N-representability conditions along a potential curve: starting from H₆⁻ on a cubic lattice with spacing 0.85 Å

We compare three geometries.
A. H₆⁻, on the sites (0,0,0), (0,0,1), (1,0,0), (1,1,0), (2,0,0), (3,0,0) of a cubic lattice with spacing 0.85 Å.
B. H₆⁻, on the sites (0,0,0), (0,0,1), (1,0,0), (1,1,0), (2,0,0), (3,0,0) of a cubic lattice with spacing 1.55 Å.
C. H₆⁻, on the sites (0,0,0), (0,0,1), (1,0,0), (1,1,0), (2,0,0), (3,0,0) of a cubic lattice with spacing 1.90 Å.

We keep all 7 electrons, in 6 atom-centred combinations of ROHF/6-31G orbitals of the doublet. They are 1 = s(H1), 2 = s(H2), 3 = s(H3), 4 = s(H4), 5 = s(H5), 6 = s(H6).

H = Σ h_pq E_pq + ½ Σ (pq|rs)(E_pq E_rs − δ_qr E_ps), where E_pq = a_p†a_q + b_p†b_q, and a and b annihilate up and down electrons. Our bounds are for this finite model, defined by these rounded integrals, with h_pq = h_qp, (pq|rs) = (qp|rs) = (rs|pq) and all others zero. Repulsion integrals under 8 were replaced by their mean field. All energies are in millihartree. H leaves out the nuclear repulsion, which changes with the geometry, so only the gaps can be compared between geometries. Each integral is given at A/B/C.
h11 = −2181/−1642/−1464, h22 = −2024/−1490/−1332, h33 = −2497/−1834/−1626, h44 = −2176/−1615/−1436, h55 = −2255/−1674/−1492, h66 = −1754/−1334/−1204, h12 = −282/−98/−58, h13 = −358/−110/−63, h14 = −125/−20/−11, h15 = 99/24/12, h16 = −18/−3/0, h23 = −122/−23/−5, h24 = −50/−13/−6, h25 = 1/7/6, h26 = 31/−9/−7, h34 = −345/−96/−63, h35 = −380/−99/−57, h36 = 62/14/5, h45 = −122/−22/−12, h46 = −3/−2/−1, h56 = −350/−102/−53
(11|11) = 857/698/656, (11|22) = 432/318/275, (11|33) = 488/319/272, (11|44) = 345/230/194, (11|55) = 288/169/139, (11|66) = 189/113/94, (22|22) = 672/638/618, (22|33) = 369/234/195, (22|44) = 296/191/159, (22|55) = 259/152/125, (22|66) = 185/109/89, (33|33) = 842/676/633, (33|44) = 416/303/264, (33|55) = 510/328/276, (33|66) = 276/173/143, (44|44) = 570/615/625, (44|55) = 357/232/194, (44|66) = 242/150/124, (55|55) = 923/700/656, (55|66) = 464/320/276, (66|66) = 696/618/600
(12|12) = 11/0/0, (13|13) = 13/0/0, (14|14) = 8/0/0, (23|23) = 12/0/0, (34|34) = 24/0/0, (35|35) = 13/0/0, (45|45) = 8/0/0, (56|56) = 11/8/0
(11|12) = 0/−16/−17, (11|13) = 0/−8/−10, (11|14) = 26/0/0, (11|23) = 15/0/0, (11|24) = −8/0/0, (11|26) = −8/0/0, (11|34) = 28/0/0, (11|35) = −18/0/0, (22|12) = 12/−9/−12, (22|14) = 9/0/0, (22|23) = 38/10/0, (22|24) = −8/0/0, (22|25) = 9/0/0, (22|26) = −19/0/0, (22|34) = 13/0/0, (33|13) = 0/0/−9, (33|14) = 11/0/0, (33|23) = 34/9/0, (33|26) = −8/0/0, (33|34) = 68/0/0, (33|35) = −23/−10/−10, (33|36) = 19/13/10, (33|56) = −15/−11/−8, (44|14) = 20/0/0, (44|34) = 45/8/0, (44|45) = 16/0/0, (55|13) = −8/0/0, (55|15) = 12/0/0, (55|23) = 14/0/0, (55|26) = −12/0/0, (55|34) = 30/0/0, (55|35) = −11/−12/−13, (55|36) = 10/0/0, (55|45) = 20/0/0, (55|56) = −10/−16/−16, (66|26) = −19/0/0, (66|35) = −13/−10/−8, (66|36) = 29/12/10, (66|45) = 9/0/0, (66|46) = −8/0/0, (66|56) = 0/−9/−10

We want one set of conditions that bounds the energy E of the lowest doublet well at all three geometries. Which are needed where? The variational 2-RDM (two-electron reduced density matrix) lower bound, or bootstrap, is a semidefinite program. Its unknowns are the one- and two-body moments (expectation values), and it minimizes ⟨H⟩ under conditions that the true state meets. The moments that it finds, the minimizer, need not be those of any state. They can be taken real, and averaged over spin rotations. For an open shell, averaging over rotations makes the program smaller but the bound weaker. We start with the sum rules ⟨N⟩ = 7, ⟨E_pq N⟩ = 7⟨E_pq⟩ and ⟨S²⟩ = ¾, and with ⟨O†O⟩ ≥ 0 for every O that removes two electrons (the P condition), adds two (Q) or moves one (G). At each step we try further conditions, going on to larger ones, up to a limit, if none gains much. We shortlist them by their results, and from that list keep the cheapest that lowers the largest gap at least three quarters as much as the best.

For orbital 1, say, α1 = a1†a1, β1 = b1†b1, α1′ = 1 − α1, n1 = E11, m1 = 2 − n1, q1 = n1 − 1, S1 is its spin, and s1 projects on single occupation. Numbers are computed in floating point unless they are called proved. Proved bounds are rounded outwards. Unproved energies and gains can be off by 1 in their last digit, as we round them so that they add up. Working uses the printed numbers, an expectation value given without working uses the unrounded moments, and a 0 may be a small number rounded.

The upper bounds come from trial states. Their main configurations are given as the number of electrons in each orbital, with their weights rounded down.
At A, the lowest doublet eigenvector is at −9419.606, with 111211 7.6%, 111112 7.1%, 112111 6.4%, 112102 6.0%, 022111 5.1%, 121111 5.0%.
At B, the lowest doublet eigenvector is at −6610.180, with 111112 15.2%, 112111 15.2%, 111121 8.9%, 112102 8.1%, 111211 7.5%, 211111 5.1%.
At C, the lowest doublet eigenvector is at −5892.195, with 112111 20.7%, 111112 18.2%, 111121 12.5%, 211111 8.1%, 112102 6.3%, 121111 6.3%.

Step 1. P, Q and G leave gaps of 8.208, 19.868 and 31.392.

We look at A. We show a few of the moments, rounded, in units of 10⁻⁴. We mostly pick ones that differ a lot from the trial state's, or that a test below depends on.
moment | meaning | trial state | minimizer
s3 | s(H3) singly occupied | 5475 | 5788
S1·S4 | spin correlation of s(H1) and s(H4) | 118 | 178
S3·S5 | spin correlation of s(H3) and s(H5) | −1223 | −1310
S4·S5 | spin correlation of s(H4) and s(H5) | 22 | 57
S4·S6 | spin correlation of s(H4) and s(H6) | −142 | −231
E31 | an electron from s(H1) to s(H3) | 5061 | 5073
E42 | an electron from s(H2) to s(H4) | −1145 | −1036
Against the trial state, the minimizer changes the terms of H that move no electrons by −16.50. Among the others, it saves most on moving an electron from s(H2) to s(H4) (−1.40), then an electron from s(H1) to s(H3) (−1.01), then an electron from s(H1) to s(H5) (−0.76).

We look at B. The unit is now 10⁻³.
moment | meaning | trial state | minimizer
s5 | s(H5) singly occupied | 639 | 679
s6 | s(H6) singly occupied | 563 | 608
S2·S4 | spin correlation of s(H2) and s(H4) | 10 | 45
S3·S4 | spin correlation of s(H3) and s(H4) | −46 | −129
E43 | an electron from s(H3) to s(H4) | 366 | 403
Against the trial state, the minimizer changes the terms of H that move no electrons by −39.51. Among the others, it saves most on moving an electron from s(H3) to s(H4) (−6.69), then an electron from s(H1) to s(H3) (−2.03).

To find the numbered tests, we scan thousands of simple inequalities at the minimizer, and pick a few that it breaks, favouring short ones with a large estimated gain.

(1) X = q5 + q6, the electrons in s(H5) and s(H6) less 2, takes integer values, so X² ≥ X.
⟨X⟩ = ⟨q5 + q6⟩ = 42 + 341 = 383
⟨X²⟩ = ⟨2 − s5 − s6 + 2 q5q6⟩ = 2000 − 679 − 608 + 2(−174) = 365
⟨½X(X − 1)⟩ = ½(365) − ½(383) = −9, which is impossible. The trial state gives 17. Mixing in 9/26 ≈ 35% of the trial state would repair it, so alone it can close at most that much of the gap.

We look at C.
moment | meaning | trial state | minimizer
q1 | excess electrons in s(H1) | 78 | 141
S1·S2 | spin correlation of s(H1) and s(H2) | −488 | −382
S3·S4 | spin correlation of s(H3) and s(H4) | −53 | −225
E43 | an electron from s(H3) to s(H4) | 293 | 368
E65m5 | an electron from s(H5) to s(H6), times holes in s(H5) | 299 | 241
Against the trial state, the minimizer changes the terms of H that move no electrons by −51.50. Among the others, it saves most on moving an electron from s(H3) to s(H4) (−9.42).

(2) X = q1 + q2, the electrons in s(H1) and s(H2) less 2, takes integer values, so X² ≥ X.
⟨X⟩ = ⟨q1 + q2⟩ = 141 + 170 = 311
⟨X²⟩ = ⟨2 − s1 − s2 + 2 q1q2⟩ = 2000 − 778 − 796 + 2(−95) = 236
⟨½X(X − 1)⟩ = ½(236) − ½(311) = −37.5, which is impossible. The trial state gives 10.2.

Erdahl's T1 condition is ⟨O†O + OO†⟩ ≥ 0 for any sum O of products of three annihilators. The three-body terms cancel.
(3) This tests the amplitude for moving an electron from s(H5) to s(H6) with the T1 operators u = a5b5a6, v = a5a6b6 and w = a3b3a6, writing (u,v) for ⟨u†v + vu†⟩.
(u,u) = ⟨α5β5α6 + α5′β5′α6′⟩ = ⟨1 − α5 − β5 − α6 + α5β5 + α5α6 + β5α6⟩ = 1000 − 559 − 559 − 640 + 188 + 208 + 431 = 69
(v,v) = ⟨α5α6β6 + α5′α6′β6′⟩ = ⟨1 − α5 − α6 − β6 + α5α6 + α5β6 + α6β6⟩ = 1000 − 559 − 640 − 640 + 208 + 431 + 293 = 93
(w,w) = ⟨α3β3α6 + α3′β3′α6′⟩ = ⟨1 − α3 − β3 − α6 + α3β3 + α3α6 + β3α6⟩ = 1000 − 595 − 595 − 640 + 237 + 366 + 406 = 179
(u,v) = ⟨b6†b5 − b6†b5α5 − b6†b5α6⟩ = 289 − 169 − 237 = −117
(u,w) = ⟨a5†b5†b3a3⟩ = 22
(v,w) = ⟨−a5†b6†b3a3⟩ = 19
For O = 6u + 5v − w, (O,O) = 36(69) + 25(93) + 179 + 60(−117) − 12(22) − 10(19) = −2486, which is impossible. The trial state gives 232.

T2 is like T1, but for products of a creator followed by two annihilators. Braces limit O to some orbitals. Three sets in braces give the orbitals for each of O's three factors. Doublet or quartet limits O to that spin. We can ask that a few orbitals have a positive reduced density matrix, with only the electron numbers and spins that the other orbitals can complete. Its higher moments are new unknowns, shared with any other condition on those orbitals.
A condition's cost is its number of Lagrange multipliers: one for an equation or inequality, and r(r + 1)/2 for each spin block with r rows, which makes 2034 for P, Q and G. Its gain is the rise in the bound when we add it and solve again.
To search for good orbitals for a type of condition, we estimate the gains of many choices at one geometry, solve with up to three of the most promising, and list the best at that geometry. Other candidates may just take the orbitals of a numbered test. In all we solve with 20 conditions, and list 11.
condition | cost | gain at A | gain at B | gain at C | largest gap
(1) alone | 1 | 0.000 | 0.398 | 3.711 | 27.681
(3) with any coefficients | 6 | 0.000 | 3.014 | 7.555 | 23.837
(1) for every choice of orbitals | 15 | 0.000 | 0.569 | 6.228 | 25.164
(2) for every choice of orbitals | 15 | 0.000 | 0.569 | 6.228 | 25.164
density matrix of {1,2} | 15 | 0.000 | 1.725 | 6.161 | 25.231
T1 on {1,2,3} | 37 | 0.000 | 2.904 | 7.868 | 23.524
T1 on {3,5,6} | 37 | 0.000 | 3.719 | 8.594 | 22.798
density matrix of {3,5,6} | 104 | 0.019 | 4.839 | 10.818 | 20.574
quartet T2 on {2,3,4,5,6}†{3,6}{5,6} | 120 | 0.000 | 0.031 | 0.531 | 30.861
quartet T1 | 210 | 1.497 | 1.444 | 1.362 | 30.030
T2 on {3,5,6} | 423 | 0.000 | 0.163 | 1.197 | 30.195
We keep T1 on {3,5,6}, and the gaps become 8.208, 16.149 and 22.798.

Step 2. The largest gap is at C.
moment | meaning | trial state | minimizer
S1·S2 | spin correlation of s(H1) and s(H2) | −488 | −381
S3·S4 | spin correlation of s(H3) and s(H4) | −53 | −184
E43 | an electron from s(H3) to s(H4) | 293 | 365
E21m1 | an electron from s(H1) to s(H2), times holes in s(H1) | 303 | 209
E21n2 | an electron from s(H1) to s(H2), times electrons in s(H2) | 400 | 404

(4) This tests the amplitude for moving an electron from s(H1) to s(H2) with the T1 operators u = a1b1a2, v = a1a2b2 and w = a1b1a3.
(u,u) = ⟨α1β1α2 + α1′β1′α2′⟩ = ⟨1 − α1 − β1 − α2 + α1β1 + α1α2 + β1α2⟩ = 64
(v,v) = ⟨α1α2β2 + α1′α2′β2′⟩ = ⟨1 − α1 − α2 − β2 + α1α2 + α1β2 + α2β2⟩ = 56
(w,w) = ⟨α1β1α3 + α1′β1′α3′⟩ = ⟨1 − α1 − β1 − α3 + α1β1 + α1α3 + β1α3⟩ = 81
(u,v) = ⟨b2†b1 − b2†b1α1 − b2†b1α2⟩ = −98
(u,w) = ⟨−a3†a2 + a3†a2α1 + a3†a2β1⟩ = −40
(v,w) = ⟨−a3†b1†b2a2⟩ = 23
For O = 4u + 4v + w, (O,O) = 16(64) + 16(56) + 81 + 32(−98) + 8(−40) + 8(23) = −1271, which is impossible. The trial state gives 105.

We solve with 17 conditions, and list 6.
condition | cost | gain at A | gain at B | gain at C | largest gap
(4) with any coefficients | 6 | 0.000 | 1.991 | 6.169 | 16.629
T1 on {2}{1,3}{1,2,3,6} | 61 | 0.000 | 2.793 | 6.626 | 16.172
density matrix of {1,2,3} | 104 | 0.191 | 3.116 | 7.554 | 15.244
quartet T2 on {1,2,3,5,6}†{3,6}{5,6} | 120 | 0.000 | 0.011 | 0.157 | 22.641
T1 on {1,2,3,5} | 220 | 0.105 | 3.663 | 7.459 | 15.339
quartet T2 on {3,5,6}†{1,4,5,6}{3,4,5,6} | 465 | 0.750 | 1.314 | 0.955 | 21.843
We keep (4) with any coefficients, and the gaps become 8.208, 14.158 and 16.629.

Step 3. The largest gap is at C.
moment | meaning | trial state | minimizer
s3 | s(H3) singly occupied | 602 | 662
S1·S2 | spin correlation of s(H1) and s(H2) | −488 | −413
S3·S4 | spin correlation of s(H3) and s(H4) | −53 | −153
E43 | an electron from s(H3) to s(H4) | 293 | 340
E43n4 | an electron from s(H3) to s(H4), times electrons in s(H4) | 254 | 292

(5) This tests the amplitude for moving an electron from s(H3) to s(H4) with the T1 operators u = a3a4b4, v = a3b3a4 and w = a4b4a5.
(u,u) = ⟨α3α4β4 + α3′α4′β4′⟩ = ⟨1 − α3 − α4 − β4 + α3α4 + α3β4 + α4β4⟩ = 43
(v,v) = ⟨α3β3α4 + α3′β3′α4′⟩ = ⟨1 − α3 − β3 − α4 + α3β3 + α3α4 + β3α4⟩ = 155
(w,w) = ⟨α4β4α5 + α4′β4′α5′⟩ = ⟨1 − α4 − β4 − α5 + α4β4 + α4α5 + β4α5⟩ = 55
(u,v) = ⟨b4†b3 − b4†b3α3 − b4†b3α4⟩ = −92
(u,w) = ⟨−a5†a3 + a5†a3α4 + a5†a3β4⟩ = 2
(v,w) = ⟨−a5†b4†b3a3⟩ = −25
For O = 5u + 3v + w, (O,O) = 25(43) + 9(155) + 55 + 30(−92) + 10(2) + 6(−25) = −365, which is impossible. The trial state gives 313.

T2′ extends T2 by letting each of its two squares add its own single annihilators, on any of the same orbitals, to O.
We solve with 21 conditions, and list 10.
condition | cost | gain at A | gain at B | gain at C | largest gap
T1 on {4}{3,4}{3,5} | 16 | 0.000 | 0.049 | 0.654 | 15.975
T1 on {3,4,5} | 37 | 0.000 | 0.092 | 0.702 | 15.927
quartet T1 | 210 | 1.497 | 0.977 | 0.933 | 15.696
T1 on {3,4,5,6} | 220 | 0.032 | 0.715 | 1.537 | 15.092
T2 on {3,5,6}†{5}{1,3,4,6} | 378 | 0.000 | 0.001 | 0.210 | 16.419
T1 on {5,6}{3,4,5}{1,3,5,6} | 423 | 0.599 | 2.502 | 2.538 | 14.091
quartet T2 on {1,3,4,5,6}†{1,5,6}{3,5,6} | 465 | 1.002 | 0.809 | 0.947 | 15.682
density matrix of {1,3,5,6} | 846 | 3.412 | 4.780 | 6.381 | 10.248
T1 on {1,3,4,5,6} | 875 | 1.327 | 3.829 | 5.129 | 11.500
T2′ on {1,3,5,6}†{3,4,5}{3,4,5} | 1159 | 0.241 | 0.624 | 1.285 | 15.344
We keep the density matrix of {1,3,5,6}, and the gaps become 4.796, 9.378 and 10.248.

Step 4. The largest gap is at C. The unit is now 10⁻⁴.
moment | meaning | trial state | minimizer
s3 | s(H3) singly occupied | 6025 | 6434
S3·S4 | spin correlation of s(H3) and s(H4) | −527 | −1755
S4·S5 | spin correlation of s(H4) and s(H5) | 196 | 579
E43 | an electron from s(H3) to s(H4) | 2931 | 3701
E43n4 | an electron from s(H3) to s(H4), times electrons in s(H4) | 2543 | 3055

(6) This tests the amplitude for moving an electron from s(H3) to s(H4) with the T1 operators u = a3a4b4 and v = a3b3a4.
(u,u) = ⟨α3α4β4 + α3′α4′β4′⟩ = ⟨1 − α3 − α4 − β4 + α3α4 + α3β4 + α4β4⟩ = 440
(v,v) = ⟨α3β3α4 + α3′β3′α4′⟩ = ⟨1 − α3 − β3 − α4 + α3β3 + α3α4 + β3α4⟩ = 1629
(u,v) = ⟨b4†b3 − b4†b3α3 − b4†b3α4⟩ = −933
For O = 2u + v, (O,O) = 4(440) + 1629 + 4(−933) = −343, which is impossible. The trial state gives 324. So alone it can close at most 343/667 ≈ 51% of the gap.

We solve with 13 conditions, and list 6.
condition | cost | gain at A | gain at B | gain at C | largest gap
(6) alone | 1 | 0.000 | 0.000 | 0.167 | 10.081
density matrix of {3,4} | 15 | 0.000 | 0.346 | 1.048 | 9.200
quartet T2 on {1,2,3,4}†{1,3,5}{2,3,5} | 300 | 0.035 | 0.135 | 0.367 | 9.881
density matrix of {1,2,3,4} | 846 | 1.090 | 3.442 | 4.347 | 5.936
T1 on {2,3}{1,4,5,6}{1,2,4,5,6} | 1126 | 1.223 | 2.687 | 2.265 | 7.983
T2 on {1,2,3,4,5}†{1,2,3}{1,2,3} | 1155 | 0.032 | 0.179 | 0.377 | 9.871
We keep the density matrix of {1,2,3,4}, and the gaps become 3.706, 5.936 and 5.901.

Step 5. The largest gap is at B.
moment | meaning | trial state | minimizer
S3·S4 | spin correlation of s(H3) and s(H4) | −456 | −1032
S3·S5 | spin correlation of s(H3) and s(H5) | −1656 | −1731
S4·S5 | spin correlation of s(H4) and s(H5) | 156 | 357
E43 | an electron from s(H3) to s(H4) | 3664 | 3995
E54E65 | electrons from s(H4) to s(H5) and from s(H5) to s(H6) | 1309 | 910

(7) This tests the amplitude for moving an electron from s(H1) to s(H6) with the T1 operators u = a3a5a6, v = a1a3a5 and w = a3a4a5.
(u,u) = ⟨α3α5α6 + α3′α5′α6′⟩ = ⟨1 − α3 − α5 − α6 + α3α5 + α3α6 + α5α6⟩ = 156
(v,v) = ⟨α1α3α5 + α1′α3′α5′⟩ = ⟨1 − α1 − α3 − α5 + α1α3 + α1α5 + α3α5⟩ = 1024
(w,w) = ⟨α3α4α5 + α3′α4′α5′⟩ = ⟨1 − α3 − α4 − α5 + α3α4 + α3α5 + α4α5⟩ = 1185
(u,v) = ⟨−a6†a1 + a6†a1α3 + a6†a1α5⟩ = 307
(u,w) = ⟨a6†a4 − a6†a4α3 − a6†a4α5⟩ = −178
(v,w) = ⟨a4†a1 − a4†a1α3 − a4†a1α5⟩ = 433
For O = 7u − 3v + 2w, (O,O) = 49(156) + 9(1024) + 4(1185) − 42(307) + 28(−178) − 12(433) = −1474, which is impossible. The trial state gives 3543. So alone it can close at most 1474/5017 ≈ 29% of the gap.

We solve with 20 conditions, and list 11.
condition | cost | gain at A | gain at B | gain at C | largest gap
(7) alone | 1 | 0.000 | 0.085 | 0.018 | 5.883
(7) with any coefficients | 6 | 0.000 | 0.090 | 0.024 | 5.877
quartet T1 | 210 | 0.588 | 0.549 | 0.233 | 5.668
quartet T2 on {1,2}†{1,3,4,5}{2,3,4,5} | 210 | 0.046 | 0.091 | 0.015 | 5.886
T1 on {2}{1,3,5,6}{1,2,3,5,6} | 231 | 0.031 | 0.132 | 0.319 | 5.804
T1 on {1,3,4,5,6} | 875 | 0.180 | 0.721 | 0.996 | 5.215
T1 on {1,2,3,5,6} | 875 | 0.163 | 0.424 | 0.529 | 5.512
quartet T2 on {1,3,6}†{1,3,4,5,6}{2,3,4,5,6} | 1035 | 0.420 | 0.621 | 0.450 | 5.451
quartet T2 on {1,2,3,4,5}†{1,2,3,4}{2,3,4,5,6} | 2485 | 0.848 | 1.385 | 1.191 | 4.710
all of T1 | 2695 | 2.064 | 2.737 | 2.584 | 3.317
T2 on {1,2,3,4,5}†{1,2,5}{1,2,6} | 2950 | 0.031 | 0.220 | 0.311 | 5.716
We keep all of T1, and the gaps become 1.642, 3.199 and 3.317.

The non-parallelity error, the largest gap less the smallest, has gone from 23.184 to 1.675. For comparison, P, Q and G would leave 2.650, 5.014 and 6.438 with all of T1 at a cost of 2695, or 0.119, 1.867 and 5.809 with all of T2′ at a cost of 30201.

For the member of the multiplet with Sz = S, which S₊ annihilates, instead of the average over rotations, P, Q and G alone would cost 5772 and leave an energy gap of 4.275 at A, 13.564 at B and 24.229 at C.

For the conditions that we kept, the Lagrange multipliers write H as a constant plus terms with nonnegative expectation values (a sum-of-squares certificate, too long to print). Rounding them and the trial states, checking in exact arithmetic and rounding the result outwards proves −9421.249 ≤ E(A) ≤ −9419.605, −6613.380 ≤ E(B) ≤ −6610.179 and −5895.512 ≤ E(C) ≤ −5892.194.
Evaluating the certificate in the trial state shows where the remaining gap at C is, rounded so as to add up: 0.231 in Q, 1.007 in G, 0.478 in the density matrix of {1,3,5,6}, 0.297 in the density matrix of {1,2,3,4} and 1.304 in all of T1. The other conditions have under 0.001 each.